A lower bound worked in full for H₂NAlH, (3e, 3o)

The model geometry is planar Cs, with these bond lengths in Å: Al–N 1.78; N–H1 1.01; N–H2 1.01; Al–H3 1.61. Angles: H1–N–Al 125°, H2–N–Al 124°, H3–Al–N 116°. Dihedral: H1–N–Al–H3 180°. H is the Coulomb Hamiltonian of 3 electrons in the 3 natural orbitals of a ²A′ CASSCF/def2-SVP solution, with 10 inner orbitals (9 a′, 1 a″) kept full.

Orbitals (Cs labels; main atomic weights; outer means beyond the valence shells):
1 (a″): N 2pπ
2 (a′): on Al; Al 3p 55%, Al 3s 36%
3 (a″): partly outer N p

With E_pq = Σ_σ a†_pσ a_qσ, and leaving out the constant energy of the nuclei and inner orbitals, H = Σ h_pq E_pq + ½ Σ (pq|rs)(E_pq E_rs − δ_qr E_ps). The integrals below, rounded to whole millihartrees (mEh), define this finite model, whose lower bounds say nothing about the continuum. Those not related to them by permutation symmetry are zero.
h₁₁ = −1179, h₂₂ = −736, h₃₃ = −493, h₁₃ = −159
(11|11) = 564, (22|22) = 369, (33|33) = 472, (11|22) = 220, (11|33) = 496, (22|33) = 238
(12|12) = 3, (13|13) = 133, (23|23) = 12
(11|13) = 163, (12|23) = −4, (13|22) = −8, (13|33) = 142

Enclose its lowest doublet energy E by a trial state and a certificate short enough to check.

Energy bounds are rounded outwards (lower ones down, upper ones up), and floors on eigenvalues and the certificate's constant are rounded down. Gaps come from the printed energies.

The determinant Φ with occupations |210⟩ has E₀ = 2h₁₁ + h₂₂ + (11|11) + 2(11|22) − (12|12) = −2093. These orthogonal functions have its spin:
E₃₁²Φ/2, with coupling to Φ (13|13) = 133, lies −2h₁₁ + 2h₃₃ − (11|11) + (33|33) − 2(11|22) + 2(22|33) + (12|12) − (23|23) = 1307 above it
On Φ and these, H − E₀ has the lower triangle [0; 133, 1307]. The coefficients 1, −0.1 give E ≤ −2093 − 13.53/1.01 ≤ −2106.39. Full CI, which is numerically exact, gives E ≤ −2106.451, so the correlation energy E₀ − E is 13.451 mEh.

On 3 electrons, H is a sum over pairs of K = (h + h′)/2 + v, where h and h′ act on the pair's two electrons and v is their repulsion. A doublet has on average 1.5 singlet and 1.5 triplet pairs. Each costs at least K's lowest eigenvalue for its spin (the D condition). The normalized pair 11 has 2×(−1179)/2 + 564 = −615.0, and 12 has (−1179 − 736)/2 + 220 ± 3. Here are K's blocks, as rounded lower triangles, each with a floor on its eigenvalues that was proved by exact elimination.
Singlet 11, 13, 22, 33: [−615.0; 118.1, −207.0; 3.0, −5.7, −367.0; 133.0, 88.4, 12.0, −21.0] ≥ −664.9
Singlet 12, 23: [−734.5; −91.5, −364.5] ≥ −755.9
Triplet 12, 23: [−740.5; 83.5, −388.5] ≥ −759.4
Triplet 13: −473.0
So E ≥ −1.5×755.9 − 1.5×759.4 ≥ −2273.0, a gap of 1238% of the correlation energy.

Holes give the Q condition. The full shell has the Fock elements F₁₁ = −1179 + 564 + 2×220 − 3 + 2×496 − 133 = 681, F₂₂ = −736 + 369 + 2×220 − 3 + 2×238 − 12 = 534, F₃₃ = −493 + 472 + 2×496 − 133 + 2×238 − 12 = 1302 and F₁₃ = 134, and the energy tr(h + F) = 109. Its 3 holes have −F for h and the same repulsion, and form 1.5 singlet and 1.5 triplet pairs.
Singlet 11, 13, 22, 33: [−117.0; 135.8, −362.5; 3.0, −5.7, −165.0; 133.0, 106.1, 12.0, −830.0] ≥ −867.8
Singlet 12, 23: [−384.5; −79.0, −668.0] ≥ −688.6
Triplet 12, 23: [−390.5; 71.0, −692.0] ≥ −707.9
Triplet 13: −628.5
So E ≥ 109 − 1.5×867.8 − 1.5×707.9 ≥ −2254.6, a gap of 1101%.

Subtracting squares first does better. Let γ_pq = ⟨E_pq⟩ and Γ_pq,rs = Σ_στ ⟨a†_pσ a†_qτ a_sτ a_rσ⟩ = Γ_qp,sr = Γ_rs,pq in a real state, so that ⟨H⟩ = Σ h_pq γ_pq + ½ Σ (pr|qs) Γ_pq,rs. ‖B‖² is ⟨B†B⟩ summed over any spin components, P†_pq = a†_p↑a†_q↓ + a†_q↑a†_p↓ (one term if p = q), and σ_pq = a†_p σ a_q with Pauli's matrices.
s₁ = ‖P†₁₁ + 0.5P†₁₃ + 0.1P†₃₃‖² = 1.51 − 1.25γ₁₁ − 0.26γ₃₃ − 1.1γ₁₃ + 0.5Γ₁₁,₁₁ + 0.25Γ₁₃,₁₃ + 0.25Γ₁₃,₃₁ + 0.005Γ₃₃,₃₃ + Γ₁₁,₁₃ + 0.1Γ₁₁,₃₃ + 0.1Γ₁₃,₃₃
s₂ = ‖σ₁₃ − 0.1σ₃₁ + 0.02σ₂₂‖² = 0.03γ₁₁ + 0.0012γ₂₂ + 3γ₃₃ − 2.02Γ₁₃,₁₃ − 1.01Γ₁₃,₃₁ − 0.0012Γ₂₂,₂₂ + 0.6Γ₁₁,₃₃ − 0.072Γ₁₂,₂₃ − 0.036Γ₁₂,₃₂

In ⟨H⟩ − 305.7s₁ − 128.2s₂, these coefficients change:
constant: −1.51×305.7 ≥ −461.61
γ₁₁: −1179 + 1.25×305.7 − 0.03×128.2 ≈ −800.72
γ₂₂: −736 − 0.0012×128.2 ≈ −736.15
γ₃₃: −493 + 0.26×305.7 − 3×128.2 ≈ −798.12
γ₁₃: −318 + 1.1×305.7 = 18.27
Γ₁₁,₁₁: 282 − 0.5×305.7 = 129.15
Γ₁₃,₁₃: 496 − 0.25×305.7 + 2.02×128.2 ≈ 678.54
Γ₁₃,₃₁: 133 − 0.25×305.7 + 1.01×128.2 ≈ 186.06
Γ₂₂,₂₂: 184.5 + 0.0012×128.2 ≈ 184.65
Γ₃₃,₃₃: 236 − 0.005×305.7 ≈ 234.47
Γ₁₁,₁₃: 326 − 305.7 = 20.3
Γ₁₁,₃₃: 133 − 0.1×305.7 − 0.6×128.2 = 25.51
Γ₁₂,₂₃: −8 + 0.072×128.2 ≈ 1.23
Γ₁₂,₃₂: −16 + 0.036×128.2 ≈ −11.38
Γ₁₃,₃₃: 284 − 0.1×305.7 = 253.43
Sharing each, unrounded, among its equal moments gives new integrals, and a new K.
Singlet 11, 13, 22, 33: [−542.42; 20.81, 65.18; 3.00, −5.66, −366.85; 25.51, 185.66, 12.00, −329.18] ≥ −545.45
Singlet 12, 23: [−545.44; −0.51, −517.14] ≥ −545.45
Triplet 12, 23: [−551.44; 1.74, −541.14] ≥ −551.73
Triplet 13: at least −306.94
So E ≥ −461.61 − 1.5×545.45 − 1.5×551.73 = −2107.38, a gap of 6.9%, and with the short trial state −2107.38 ≤ E ≤ −2106.39.

What each square buys, with the weights optimized afresh each time:
square | E ≥ with those up to it | E ≥ with all but it
s₁ | −2115.1 | −2272.8
s₂ | −2107.4 | −2115.1

A semidefinite program over all squares of aa, a†a† and a†a (DQG) certifies −2106.527 (a gap of 0.57%, in 0.04 s). Adding T1 and T2′, the sums of two squares of cubic operators whose three-electron terms cancel, gives −2106.452 (exact but for rounding).